Certified bond orders and spin densities of a seven-site cluster with 12 bonds in the Hubbard model

The seven sites have one orbital each, and the 12 bonds are 1–2–…–7, 1–7, 2–4, 2–6, 3–6, 3–7 and 4–7. The Hamiltonian is H = −t Σ hᵢⱼ + U Σ nᵢ↑nᵢ↓, where hᵢⱼ = Σσ (c†ᵢσ cⱼσ + h.c.) hops along a bond. Here t = 1 and U = 1, so energies are in units of t.

Consider the lowest state of this finite lattice model with five electrons and total spin S = Sᶻ = 1/2, or the equal mixture if there are several. We bound its expectation values of 11 local operators X, such as h₁₂, Sᶻ₂, n₃↑n₃↓ and S₁·S₂. A bond's order is ⟨hᵢⱼ⟩/2.

Bounds are rounded outwards (lower ones down, upper ones up). Ratios and percentages come from the printed numbers.

The one-electron levels are −3.646, −0.732, 0 (three times), 1.646 and 2.732, so five free electrons leave an open shell, with one in the three orbitals at 0. A Lanczos vector of spin 1/2 over 735 determinants shows that the lowest doublet has ⟨H⟩ ≤ −7.9965, against −7.9005 for the best determinant found, a correlation energy of 0.0960. So that doublet's ⟨X⟩ lies between the least and greatest values over all moments that obey its ceiling on ⟨H⟩, make ⟨A†B⟩ a positive semidefinite matrix, and have ⟨A†Z⟩ = 0 for Z = Σnᵢ − 5 and the total Sᶻ − 1/2 and S⁺. They are also invariant under the eight permutations of the sites that preserve H. A and B run over 1, cᵢσ, nᵢ, nᵢ↑nᵢ↓, cᵢ↑cᵢ↓ and the spins Sᵢ and the families below, together with adjoints, spin-rotated images and i ↔ j.

level | added | moments | ⟨H⟩ ≥ | room under the ceiling | room/correlation energy | seconds for all X
1 | nᵢ↓cᵢ↑ on the 7 sites | 127 | −8.1988 | 0.2023 | 211% | 1.8
2 | Sᶻᵢcⱼ↑ + S⁻ᵢcⱼ↓ on the 12 bonds; Sᶻᵢcₖ↑ + S⁻ᵢcₖ↓ on the 8 pairs i, k two bonds apart | 520 | −8.0411 | 0.0446 | 46% | 16
3 | c†c and cc on all 21 pairs (the D, Q and G conditions); c†ⱼ↓cᵢ↑cᵢ↓ on the 12 bonds; nᵢcⱼ↑ on the 12 bonds | 1300 | −8.0016 | 0.0051 | 5.3% | 140
4 | stationarity conditions, ⟨[H, A†B]⟩ = 0, true of any eigenstate, for A and B of the form cᵢ↑ or nᵢ↓cᵢ↑ | 1300 | −8.0012 | 0.0047 | 4.9% | 120

Each end of each interval on ⟨X⟩ has its own verified certificate.

X | level 1 | level 2 | level 3 | level 4 | symmetry-averaged trial state
h₁₂ | [0.61, 1.10] | [0.78, 1.02] | [0.8721, 0.9477] | [0.9034, 0.9199] | 0.9119
h₂₃ | [0.56, 0.91] | [0.690, 0.848] | [0.7490, 0.8024] | [0.7727, 0.7791] | 0.7771
h₂₄ | [0.28, 0.68] | [0.384, 0.565] | [0.4431, 0.5039] | [0.4694, 0.4774] | 0.4739
h₁₂ − h₂₄ | [−0.02, 0.77] | [0.24, 0.61] | [0.3750, 0.4977] | [0.4263, 0.4500] | 0.4380
Sᶻ₁ | [−0.09, 0.27] | [−0.045, 0.101] | [−0.0139, 0.0055] | [−0.0082, 0.0022] | −0.0064
Sᶻ₂ | [−0.04, 0.18] | [0.061, 0.150] | [0.1219, 0.1342] | [0.1235, 0.1308] | 0.1300
Sᶻ₃ | [−0.15, 0.26] | [−0.045, 0.090] | [−0.0184, 0.0092] | [−0.0091, 0.0029] | −0.0072
n₁↑n₁↓ | [0.00, 0.26] | [0.064, 0.184] | [0.1082, 0.1461] | [0.1224, 0.1358] | 0.1289
n₃↑n₃↓ | [0.00, 0.21] | [0.016, 0.089] | [0.0322, 0.0552] | [0.0413, 0.0473] | 0.0437
S₁·S₂ | [−0.47, 0.48] | [−0.194, −0.027] | [−0.118, −0.078] | [−0.115, −0.082] | −0.097
S₂·S₄ | [−0.53, 0.32] | [−0.102, 0.026] | [−0.0312, −0.0160] | [−0.0280, −0.0193] | −0.0228

Level 2 proves that ⟨h₁₂⟩ > ⟨h₂₄⟩. No level proves that the spin density on site 3 is negative, as in the trial state. Subtracting level 4's intervals of h₁₂ and h₂₄ would give [0.4260, 0.4505], 1.03 times as wide as bounding the difference itself. Stationarity narrows the intervals by 18% for S₁·S₂ up to 88% for h₂₃.

A worse trial state raises the ceiling. At level 3 the interval for h₂₄ then grows like this:

ceiling raised by | room | interval | width/√room
0 | 0.0051 | [0.4431, 0.5039] | 0.85
0.005 | 0.0101 | [0.4304, 0.5160] | 0.85
0.02 | 0.0251 | [0.4049, 0.5398] | 0.85
0.08 | 0.0851 | [0.3450, 0.5928] | 0.85

From the first row to the third, the width goes as the room to the power 0.50, near the ½ expected if the least energy at fixed ⟨X⟩ is quadratic in ⟨X⟩.